Building Bazley's bound for ¹Σ⁺, ³Σ⁺ and ³Π in ON¹³⁺ at R = 0.4 bohr

Two electrons move in the continuum around fixed nuclei: O and N are a distance R apart, where R = 0.4. In atomic units Ĥ = h₁ + h₂ + 1/r₁₂, with h = −∇²/2 − 8/r_O − 7/r_N. Energies omit the nuclear repulsion, 56/0.4 = 140. The point group is C∞v, of whose rotations about the z axis only multiples of 45° are used to sort the states. In each of the sectors ¹Σ⁺ (totally symmetric), ³Σ⁺ and ³Π (transforming like x), the levels are E₀ ≤ E₁ ≤ …, with each multiplet counted once. Which configurations carry the lower bound on E₀?

Bounds are rounded outwards (lower ones down, upper ones up). Gaps and percentages come from the printed numbers.

The states of h below −8.7 are counted by the eigenvalues above 1 of its Birman–Schwinger kernel. Expanding that in 1300 Sturmians, with a bound on the rest, shows that eigenvalue number 15 is at most 0.957, so there are only 14: 6×σ + 3×π + δ. Gaussian orbitals |i⟩ approximate those, and 3×σ + 2×π more, marked °, allow for correlation. Bounds on their residuals prove h ≥ Σ eᵢ|i⟩⟨i| − 8.7(1 − P), where P projects on all 21. These are the main ones used below, with their radius about the centre of charge, their mean inverse distance from each kind of centre (which shows where they sit) and their e:

orbital | √⟨r²⟩ | ⟨1/r_O⟩ | ⟨1/r_N⟩ | e
1σ | 0.255 | 6.62 | 3.97 | −51.928
2σ | 0.316 | 4.39 | 6.12 | −39.004
1π | 0.478 | 2.52 | 2.40 | −21.769
3σ | 0.671 | 2.17 | 1.83 | −18.025
4σ | 0.62 | 2.22 | 2.25 | −14.478
5σ | 0.81 | 1.72 | 1.92 | −14.193
2π | 0.73 | 1.74 | 1.76 | −12.916
3π | 1.1 | 1.28 | 1.25 | −10.555
6σ | 1.3 | 1.13 | 1.02 | −9.174
7σ° | 0.54 | 4.29 | 4.25 | −6.121
8σ° | 0.61 | 4.19 | 5.04 | −4.913
4π° | 0.60 | 3.02 | 3.09 | −4.569
5π° | 0.72 | 3.01 | 2.62 | −2.564
9σ° | 0.73 | 5.03 | 3.43 | 0.139

Without repulsion a configuration has its bare energy, the sum of its e. A state with an electron outside P is only known to lie above −51.928 − 8.7 = −60.628, a ceiling on every bound from these orbitals. Bazley's projection restores part of the repulsion: by Cauchy–Schwarz, 1/r₁₂ is at least the operator that is (Q r₁₂ Q)⁻¹ on a set Q of configurations and 0 elsewhere, so that replacement lowers every level. A bound is set either by an eigenvalue of the matrix inside Q or by something left outside. Q starts from the lowest configuration. Each later step adds the lowest one outside if that holds the bound down, and otherwise the one that gains most at that step. The first few give a certificate: with their bare energies D on a diagonal and a rounded matrix M ≥ Q r₁₂ Q, completing squares in D + M⁻¹ − x leaves as many negative ones as there are eigenvalues below x. That is done with the exact M⁻¹ and shown rounded, without terms under 0.0005, and rounding M and x can leave it a little below the table's row for the same configurations. The conclusions use each table's last row, and not these short certificates.

¹Σ⁺ has 9·10/2 (σ⊗σ) + 5·6/2 (π⊗π) + 1·2/2 (δ⊗δ) = 61 configurations. From above, 256 correlated Gaussians give −99.7201, which leaves 4.1359 to recover from bare (1σ)².

added to Q | its bare energy | bound set by | E₀ ≥ | recovered
(1σ)² | −51.928 − 51.928 = −103.856 | Q's matrix | −100.678 | 76.8%
(2σ)² | −39.004 − 39.004 = −78.008 | Q's matrix | −100.515 | 80.8%
1σ 3σ | −51.928 − 18.025 = −69.953 | Q's matrix | −100.434 | 82.7%
1σ 9σ° | −51.928 + 0.139 = −51.789 | Q's matrix | −100.372 | 84.2%
1σ 6σ | −51.928 − 9.174 = −61.102 | Q's matrix | −100.309 | 85.8%
1σ 2σ | −51.928 − 39.004 = −90.932 | Q's matrix | −100.267 | 86.8%
2σ 8σ° | −39.004 − 4.913 = −43.917 | Q's matrix | −100.243 | 87.4%
all 61 |  | Q's matrix | −100.022 | 92.7%

For the first three, with x = −100.451:

rows of M | rows of M⁻¹, to four decimals | diagonal of D + M⁻¹ − x
0.316  −0.081  −0.075 | 3.4300  0.6979  0.3645 | 0.0250
−0.081  0.384  0.027 | 0.6979  2.7537  −0.0337 | 25.1967
−0.075  0.027  0.654 | 0.3645  −0.0337  1.5722 | 32.0702

The quadratic form is about 32.070(v₃ + 0.011v₁ − 0.001v₂)² + 25.197(v₂ + 0.028v₁)² + 0.0015v₁². Outside Q nothing is below 1σ 2σ at −90.932, so E₀ ≥ −100.451, against the table's −100.434.

³Σ⁺ has 9·8/2 (σ⊗σ) + 5·4/2 (π⊗π) = 46 configurations. From above, 256 correlated Gaussians give −88.5115, which leaves 2.4205 to recover from bare 1σ 2σ.

added to Q | its bare energy | bound set by | E₀ ≥ | recovered
1σ 2σ | −51.928 − 39.004 = −90.932 | Q's matrix | −88.777 | 89.0%
2σ 3σ | −39.004 − 18.025 = −57.029 | Q's matrix | −88.746 | 90.3%
2σ 7σ° | −39.004 − 6.121 = −45.125 | Q's matrix | −88.718 | 91.5%
2σ 4σ | −39.004 − 14.478 = −53.482 | Q's matrix | −88.681 | 93.0%
1σ 8σ° | −51.928 − 4.913 = −56.841 | Q's matrix | −88.660 | 93.9%
1σ 5σ | −51.928 − 14.193 = −66.121 | Q's matrix | −88.626 | 95.3%
2σ 6σ | −39.004 − 9.174 = −48.178 | Q's matrix | −88.617 | 95.6%
all 46 |  | Q's matrix | −88.561 | 98.0%

For the first three, with x = −88.724:

rows of M | rows of M⁻¹, to four decimals | diagonal of D + M⁻¹ − x
0.465  −0.070  −0.055 | 2.2112  0.2244  0.2272 | 0.0032
−0.070  0.712  −0.022 | 0.2244  1.4290  0.0786 | 33.1240
−0.055  −0.022  0.557 | 0.2272  0.0786  1.8209 | 45.4199

The quadratic form is about 45.420(v₃ + 0.005v₁ + 0.002v₂)² + 33.124(v₂ + 0.007v₁)² + 0.0005v₁². Outside Q nothing is below 1σ 3σ at −69.953, so E₀ ≥ −88.724, against the table's −88.718.

³Π has 9·5 (σ⊗π) + 5·1 (π⊗δ) = 50 configurations. From above, 256 correlated Gaussians give −71.5012, which leaves 2.1958 to recover from bare 1σ 1π.

added to Q | its bare energy | bound set by | E₀ ≥ | recovered
1σ 1π | −51.928 − 21.769 = −73.697 | Q's matrix | −71.796 | 86.6%
1σ 3π | −51.928 − 10.555 = −62.483 | Q's matrix | −71.746 | 88.9%
1σ 5π° | −51.928 − 2.564 = −54.492 | Q's matrix | −71.687 | 91.5%
1π 3σ | −21.769 − 18.025 = −39.794 | Q's matrix | −71.664 | 92.6%
2σ 2π | −39.004 − 12.916 = −51.920 | Q's matrix | −71.648 | 93.3%
2σ 4π° | −39.004 − 4.569 = −43.573 | Q's matrix | −71.629 | 94.2%
1π 9σ° | −21.769 + 0.139 = −21.630 | Q's matrix | −71.621 | 94.5%
all 50 |  | Q's matrix | −71.562 | 97.2%

For the first three, with x = −71.693:

rows of M | rows of M⁻¹, to four decimals | diagonal of D + M⁻¹ − x
0.527  −0.124  −0.068 | 2.0219  0.3342  0.3545 | 0.0179
−0.124  1.026  −0.260 | 0.3342  1.1431  0.5054 | 10.3531
−0.068  −0.260  0.633 | 0.3545  0.5054  1.8255 | 19.0265

The quadratic form is about 19.026(v₃ + 0.019v₁ + 0.027v₂)² + 10.340(v₂ + 0.031v₁)² + 0.0011v₁². Outside Q nothing is below 1σ 2π at −64.844, so E₀ ≥ −71.693, against the table's −71.687.

Taking out of the full Q every configuration with an orbital of one symmetry lowers the bounds by:

orbitals | ¹Σ⁺ | ³Σ⁺ | ³Π
σ | 3.834 (to bare (1σ)²) | 2.371 (to bare 1σ 2σ) | 2.135 (to bare 1σ 1π)
π | 0.094 | 0.015 | 2.135 (to bare 1σ 1π)
δ | under 0.001 | unused | 0.007

The full bounds took 12 s. In the vector that attains each (uncertified), the slack comes from the projected repulsion and from replacing h by e. Those two parts reach from the unrounded bound up to that vector's own true energy, and so need not add up to the gap to the Gaussians' upper bound. That gap is also given relative to the ionization energy (the ion's ground energy, from a separate trial function, less this level's upper bound: −51.925 + 99.720 = 47.795 for ¹Σ⁺, −51.925 + 88.511 = 36.586 for ³Σ⁺, −51.925 + 71.501 = 19.576 for ³Π).

sector | leading weights | true − projected repulsion | ⟨h₁ + h₂⟩ − bare | gap
¹Σ⁺ | (1σ)² 0.996, 1σ 2σ 0.0020, (2σ)² 0.0012 | 4.0496 − 3.7427 = 0.3069 | 0.0108 | 0.3019 (0.63%)
³Σ⁺ | 1σ 2σ 0.999 | 2.3965 − 2.3570 = 0.0395 | 0.0119 | 0.0495 (0.14%)
³Π | 1σ 1π 0.997, 1σ 3π 0.0012, 1σ 5π° 0.00041 | 2.1607 − 2.1046 = 0.0561 | 0.0099 | 0.0608 (0.31%)